Heat-bath dynamics of the Blume–Emery–Griffiths chain

Each site of an infinite chain has a spin +, 0 or −. A configuration's weight has a factor 3 for each bond ++ or −− and 1/2 for each bond +− or −+. At rate 1 each site is redrawn given all the others. Bound the generator's gap Δ in equilibrium.

All bounds are rounded outwards (lower ones down, upper ones up). The percentage width comes from the printed bounds, as does the percentage after “at least”, which is rounded down.

Minus the generator is H = Σhᵢ, with projectors hᵢ = 1 − (conditional average over site i). In each context, with a dot for that site, the odds of +:0:− are
36:4:1 in +·+
6:2:1 in +·0 0·+
3:2:3 in +·− −·+
1:1:1 in 0·0
1:2:6 in 0·− −·0
1:4:36 in −·−

Path coupling gives Δ ≥ κ if a one-site difference between two copies always heals faster, by κ, than it spreads. The difference heals at rate 1, and spreads at the total variation by which it shifts a neighbour's law. When the site beyond is +, 0, −, that is:
difference | either side | worst total
+/0 | 26/123, 1/3, 7/24 | 2/3
+/− | 165/328, 5/9, 165/328 | 10/9
0/− | 7/24, 1/3, 26/123 | 2/3
So κ = 1 − 10/9 = −1/9, which fails.

On 2 free sites (in parentheses) between fixed ones, the nonzero blocks of H are
+(++,+0,+−,0+,00,0−,−+,−0,−−)+ (and 1 more with this spectrum): characteristic polynomial x(x − 2)⁴(2952x² − 4501x + 1639)(2952x² − 7307x + 4445), eigenvalues 0, 0.601, 0.924, 1.08, 1.40, …
+(++,+0,+−,0+,00,0−,−+,−0,−−)0 (and 3 more with this spectrum): eigenvalues 0, 0.516, 0.910, 1.09, 1.48, …
+(++,+0,+−,0+,00,0−,−+,−0,−−)− (and 1 more with this spectrum): characteristic polynomial x(x − 2)⁴(2952x² − 4787x + 1745)(2952x² − 7021x + 3979), eigenvalues 0, 0.553, 0.932, 1.07, 1.45, …
0(++,+0,+−,0+,00,0−,−+,−0,−−)0: [[6,−2,−1,−2,0,0,−1,0,0], [−6,13,−1,0,−3,0,0,−3,0], [−6,−2,16,0,0,−2,0,0,−6], [−6,0,0,13,−3,−3,−1,0,0], [0,−3,0,−3,12,−3,0,−3,0], [0,0,−1,−3,−3,13,0,0,−6], [−6,0,0,−2,0,0,16,−2,−6], [0,−3,0,0,−3,0,−1,13,−6], [0,0,−1,0,0,−2,−1,−2,6]]/9, eigenvalues 0, 4/9, 8/9, 10/9, 14/9, …

A short certificate, checked exactly, is M = {h₁,h₂} + ΣᵢΣ_P aᵢ(P) Pᵢ ≥ 0, where h = ΣP, with one projector P for each context:
context | a₁, a₂ | 1 − Σa
+·+, 0·0, −·− | 0.4, 0.55 | 0.05
+·0, −·0 | 0.35, 0.6 | 0.05
+·− | 0.5, 0.45 | 0.05
0·+, 0·− | 0.6, 0.35 | 0.05
−·+ | 0.45, 0.5 | 0.05
The anticommutators have total weight 1 at distance 1, as in H², and farther terms commute and have products ≥ 0. So the translates of M add up to at most H² − 0.05H, and Δ ≥ 0.05.

The transfer matrix on +, 0, − is [[6,2,1], [2,2,2], [1,2,6]]/2. From (2x − 5)(2x² − 9x + 3) = 0 its top eigenvalue is (9 + √57)/4, with eigenvector (1, 0.6375, 1). Unrounded, these give P(++) = 0.301, P(+0) = 0.0640, P(+−) = 0.0502, P(0+) = 0.0640, P(00) = 0.0408, P(0−) = 0.0640, P(−+) = 0.0502, P(−0) = 0.0640, P(−−) = 0.301, which add up to 1 before rounding.

Upper bounds. A test function Σₓe^(ikx)uₓ gives Δ ≤ f/S, its Dirichlet form over its variance, per site. Below, [w] is 1 where the string w occurs and 0 elsewhere. For u = spin at k = 0, f sums probability × rate × |change|² over one direction of each move that contributes: +(0→+)+ 0.024276 × 36/41 × 1; +(0→+)0 0.015475 × 2/3 × 1; +(0→+)− 0.024276 × 3/8 × 1; +(−→+)+ 0.0060689 × 36/41 × 4; +(−→+)0 0.0077374 × 2/3 × 4; +(−→+)− 0.036414 × 3/8 × 4; +(−→0)+ 0.0060689 × 4/41 × 1; +(−→0)0 0.0077374 × 2/9 × 1; +(−→0)− 0.036414 × 1/4 × 1; 0(0→+)+ 0.015475 × 2/3 × 1; 0(0→+)0 0.0098645 × 1/3 × 1; 0(0→+)− 0.015475 × 1/9 × 1; 0(−→+)+ 0.0077374 × 2/3 × 4; 0(−→+)0 0.0098645 × 1/3 × 4; 0(−→+)− 0.046424 × 1/9 × 4; 0(−→0)+ 0.0077374 × 2/9 × 1; 0(−→0)0 0.0098645 × 1/3 × 1; 0(−→0)− 0.046424 × 2/9 × 1; −(0→+)+ 0.024276 × 3/8 × 1; −(0→+)0 0.015475 × 1/9 × 1; −(0→+)− 0.024276 × 1/41 × 1; −(−→+)+ 0.036414 × 3/8 × 4; −(−→+)0 0.046424 × 1/9 × 4; −(−→+)− 0.21848 × 1/41 × 4; −(−→0)+ 0.036414 × 1/4 × 1; −(−→0)0 0.046424 × 2/9 × 1; −(−→0)− 0.21848 × 4/41 × 1. S is the Fourier sum of the covariances at all distances, and both come from unrounded values. The best few distinct bounds from each length of string, with k the best multiple of π/2 or π/3 for each u:
u | mean | covariance at distance 0, 1, … | k | S | f | Δ ≤
spin | 0 | 0.831, 0.502, 0.303 | 0 | 3.37 | 0.383 | 0.114
[+] | 0.416 | 0.243, 0.129, 0.0761 | 0 | 0.8841 | 0.1294 | 0.147
[0] | 0.169 | 0.140, 0.0123, 0.00108 | 0 | 0.1673 | 0.1349 | 0.807
[+] − [0] | 0.247 | 0.524, 0.153, 0.0783 | 0 | 1.22 | 0.399 | 0.328
[++] | 0.301 | 0.211, 0.128, 0.0676 | 0 | 0.803 | 0.183 | 0.228
[+−] | 0.0502 | 0.0477, −0.00252, −0.00179 | π/3 | 0.0490 | 0.0575 | 1.18
[+++] | 0.218 | 0.171, 0.111, 0.0671 | 0 | 0.704 | 0.226 | 0.322
[++0] | 0.0464 | 0.0443, −0.00216, −0.00216 | 0 | 0.0352 | 0.0436 | 1.24
Optimizing u on 2, 3, 4, 5 sites (6, 18, 54, 162 parameters, 0.1 s) gives Δ ≤ 0.1132, 0.1124, 0.1123, 0.1122 at k = 0.

Lower bounds. Let εₘ be the least nonzero level of m consecutive terms with the worst fixed boundary. Terms more than 1 apart commute, so their products are ≥ 0, and ‖h‖ ≤ 1. Squaring the block and adding its translates, as Knabe did, then gives Δ ≥ (mεₘ − 1)/(m − 1), which no length below makes positive. Gosset and Mozgunov's weights j(m + 1 − j) on the terms give (35/32)(ε₅ − 1/7) at m = 5. More flexibly, a semidefinite program makes Σᵢⱼhᵢhⱼ/(m − |i − j|) − γΣhᵢ/m + Y⊗1 − 1⊗Y ≥ 0 on the block, where Y acts on the excited states of m − 1 terms, within each class of strings that they connect. Over all translates Y cancels and only distant products are missing, so H² ≥ γH and Δ ≥ γ.
m | largest matrix | εₘ ≥ | that boundary | Gosset–Mozgunov | unknowns in Y | γ | seconds
2 | 9 | 4/9 | 0…0 | none | 27 | 0.0760 | 0.03
3 | 27 | 0.2897 | 0…0 | none | 324 | 0.1024 | 0.09
4 | 81 | 0.2259 | 0…0 | 0.0308 | 3159 | 0.1094 | 6
5 | 243 | 0.1927 | 0…0 | 0.0545 | – | not run | 0.2

What mattered at m = 3. Each version of that inequality is limited by a worst block state (uncertified), whose products at distance 0, 1, … add up to about the best γ, in units of its energy. With Y = 0 it has 25, 50, 25% of its energy on successive terms, whereas Y forces equal shares.
version | % of its energy in the leading contexts | products by distance | γ
Y = 0 | 0·0: 18.1, +·0: 14.7, 0·+: 14.7, 0·−: 14.7, the rest: 37.8 | 1.000, −1.066, 0.005 | none
no products beyond distance 1 | +·−: 18, −·+: 18, +·+: 10, −·−: 10, the rest: 44 | 1.0000, −0.9050 | 0.0950
full | +·−: 25, −·+: 25, +·0: 8, 0·+: 8, the rest: 34 | 1.000, −0.898, 0.001 | 0.1024

So 0.1094 ≤ Δ ≤ 0.1122, a width of 2.5% of the upper bound. The level ε₅ exceeds Δ by at least 71%.